Lowest level of a polyomino of 19 squares with repulsive, hard and free walls

· · · · A · ·
B C D E F G H
I J K L · · ·
M N O · · · ·
P Q R · · · ·
S · · · · · ·

In the union of these 19 unit squares, a particle has the energy ∫|∇ψ|² + ∮αψ², so that ∂ψ/∂n + αψ = 0 on the boundary. Here α = 0 (free, or Neumann) along the top of GH; α = ∞ (hard, ψ = 0) along the right of H; and α = 2 on every other wall. Bound the lowest eigenvalue λ, in the continuum. Which shared edges matter most to the lower bound?

Bounds are rounded outwards (lower ones down, upper ones up). Gaps and losses come from the printed bounds.

Along a straight run of squares, the energy per unit probability is at least the lowest level of an interval with the same length and end coefficients.

direction | runs | length | α at the ends | level ≥
along x | A, S | 1 | 2, 2 | 2.9606
along x | BCDEFGH | 7 | 2, ∞ | 0.1757
along x | IJKL | 4 | 2, 2 | 0.3997
along x | MNO, PQR | 3 | 2, 2 | 0.6319
along y | AF, EL | 2 | 2, 2 | 1.1596
along y | BIMPS | 5 | 2, 2 | 0.2761
along y | CJNQ, DKOR | 4 | 2, 2 | 0.3997
along y | G, H | 1 | 0, 2 | 1.1596

No square's two runs are cheaper than B's, so slicing gives λ ≥ 0.4518.

From above, try a piecewise bilinear ψ with these corner values:

 ·  ·  ·  ·  0  0  ·  ·
 2  6  7  5  2  1  0  0
 6 16 17 12  4  0  0  0
 7 19 20  9  2  ·  ·  ·
 6 15 15  6  ·  ·  ·  ·
 3  5  6  2  ·  ·  ·  ·
 1  0  ·  ·  ·  ·  ·  ·

Summed over A to S, ∫|∇ψ|² = (16 + 624 + 606 + 516 + 328 + 48 + 4 + 0 + 754 + 60 + 420 + 376 + 708 + 124 + 700 + 484 + 544 + 532 + 84)/6 = 3464/3 and ∫ψ² = (28 + 2328 + 5064 + 4038 + 1348 + 132 + 4 + 0 + 5560 + 11694 + 7770 + 1828 + 5322 + 10774 + 5974 + 2122 + 4054 + 2152 + 222)/36 = 35207/18. The integral of ψ² is 1253/3 where α = 2. So λ ≤ 35820/35207 ≤ 1.018.

Hersch's method gives each shared edge its own number p, and adds p∫ψ² over that edge to the energy on one side and −p∫ψ² on the other, which changes nothing in total. Each square then separates into intervals with these Robin coefficients at their ends (α at walls), and λ is at least the lowest square's level. The table gives each interval's two coefficients and its ground state, with rounded constants and coordinates measured within the square, and adds up the exact levels, each rounded down.

square | x ends: ground state | y ends: ground state | level ≥
A | (2, 2): cos(1.72x − 0.86) | (−1.447, 2): sinh(1.42(1−y) + 0.89) | 2.9606 − 2.0120 = 0.9486
B | (2, −0.4): sin(0.718x + 0.34) | (−0.445, 2): sin(0.658(1−y) + 0.32) | 0.5152 + 0.4335 = 0.9487
C | (0.4, 0.109): cos(0.686x − 0.53) | (−0.42, 2): sin(0.692(1−y) + 0.33) | 0.4702 + 0.4791 = 0.9493
D | (−0.109, 0.521): cos(0.558x + 0.19) | (−0.331, 2): sin(0.798(1−y) + 0.38) | 0.3115 + 0.6367 = 0.9482
E | (−0.521, 1.228): sin(0.233(1−x) + 0.19) | (−0.175, 2): sin(0.946(1−y) + 0.44) | 0.0543 + 0.8950 = 0.9493
F | (−1.228, 0.633): cosh(1.29(1−x) + 0.54) | (2, 1.447): cos(1.62y − 0.89) | −1.6721 + 2.6224 = 0.9503
G | (−0.633, 1.069): sinh(0.459(1−x) + 0.46) | (2, 0): cos(1.08(1−y)) | −0.2106 + 1.1596 = 0.9490
H | (−1.069, ∞): sinh(0.458(1−x)) | (2, 0): cos(1.08(1−y)) | −0.2099 + 1.1596 = 0.9497
I | (2, −0.386): sin(0.735x + 0.35) | (0.019, 0.445): cos(0.638y − 0.030) | 0.5402 + 0.4076 = 0.9478
J | (0.386, 0.177): cos(0.727x − 0.49) | (0.047, 0.42): cos(0.648y − 0.072) | 0.5284 + 0.4195 = 0.9479
K | (−0.177, 0.872): cos(0.661x + 0.26) | (0.207, 0.331): cos(0.715y − 0.28) | 0.4364 + 0.5114 = 0.9478
L | (−0.872, 2): sinh(0.672(1−x) + 0.35) | (2, 0.175): sin(1.18y + 0.53) | −0.4513 + 1.4003 = 0.9490
M | (2, −0.365): sin(0.760x + 0.36) | (0.453, −0.019): cos(0.609y − 0.64) | 0.5774 + 0.3704 = 0.9478
N | (0.365, 0.255): cos(0.766x − 0.44) | (0.485, −0.047): cos(0.601y − 0.68) | 0.5867 + 0.3611 = 0.9478
O | (−0.255, 2): sin(0.875(1−x) + 0.41) | (0.516, −0.207): cos(0.428y − 0.88) | 0.7653 + 0.1830 = 0.9483
P | (2, −0.297): sin(0.834x + 0.39) | (1.447, −0.453): sin(0.503y + 0.33) | 0.6949 + 0.2531 = 0.9480
Q | (0.297, 0.324): cos(0.768x − 0.37) | (2, −0.485): sin(0.599y + 0.29) | 0.5900 + 0.3591 = 0.9491
R | (−0.324, 2): sin(0.805(1−x) + 0.38) | (2, −0.516): sin(0.548y + 0.27) | 0.6488 + 0.3003 = 0.9491
S | (2, 2): cos(1.72x − 0.86) | (2, −1.447): sinh(1.42y + 0.89) | 2.9606 − 2.0120 = 0.9486

Hence λ ≥ 0.9478, set by I, K, M and N. Subdividing tightens this. Each row below uses the optimal p on its grid for the lower bound, and Rayleigh–Ritz with piecewise biquadratic functions for the upper one. Graded parts grow as 1:3:5:… from both ends.

parts per side | numbers p | functions | lower | upper | gap/upper | time
1 | 25 | 100 | 0.9483 | 0.9576 | 0.97% | 7 ms
2 equal | 126 | 352 | 0.9532 | 0.9566 | 0.36% | 20 ms
4 graded | 556 | 1312 | 0.95525 | 0.95623 | 0.10% | 40 ms
8 graded | 2328 | 5056 | 0.95592 | 0.95619 | 0.028% | 0.2 s
16 graded | 9520 | 19840 | 0.956110 | 0.956177 | 0.0070% | 1.0 s

The undivided squares give 0.9483 with optimal p. Here one edge at a time is held at p = 0, a plain Neumann cut, and the others are re-optimized.

edge | size of its best p | λ ≥ | loss
K–L | 0.87 | 0.8785 | 0.0698
N–Q | 0.49 | 0.9115 | 0.0368
P–S | 1.45 | 0.9137 | 0.0346
C–J | 0.42 | 0.9160 | 0.0323
I–J | 0.39 | 0.9190 | 0.0293
M–N | 0.36 | 0.9230 | 0.0253
O–R | 0.52 | 0.9261 | 0.0222
E–F | 1.23 | 0.9269 | 0.0214
B–I | 0.45 | 0.9316 | 0.0167
M–P | 0.45 | 0.9317 | 0.0166
D–E | 0.52 | 0.9320 | 0.0163
D–K | 0.33 | 0.9321 | 0.0162
N–O | 0.25 | 0.9341 | 0.0142
B–C | 0.40 | 0.9351 | 0.0132

No other edge costs more than the last row. The largest p, 1.45 at A–F (tied with one other), isn't the most needed: its two squares hold 0.3% of the best trial state, and those of K–L hold 14%.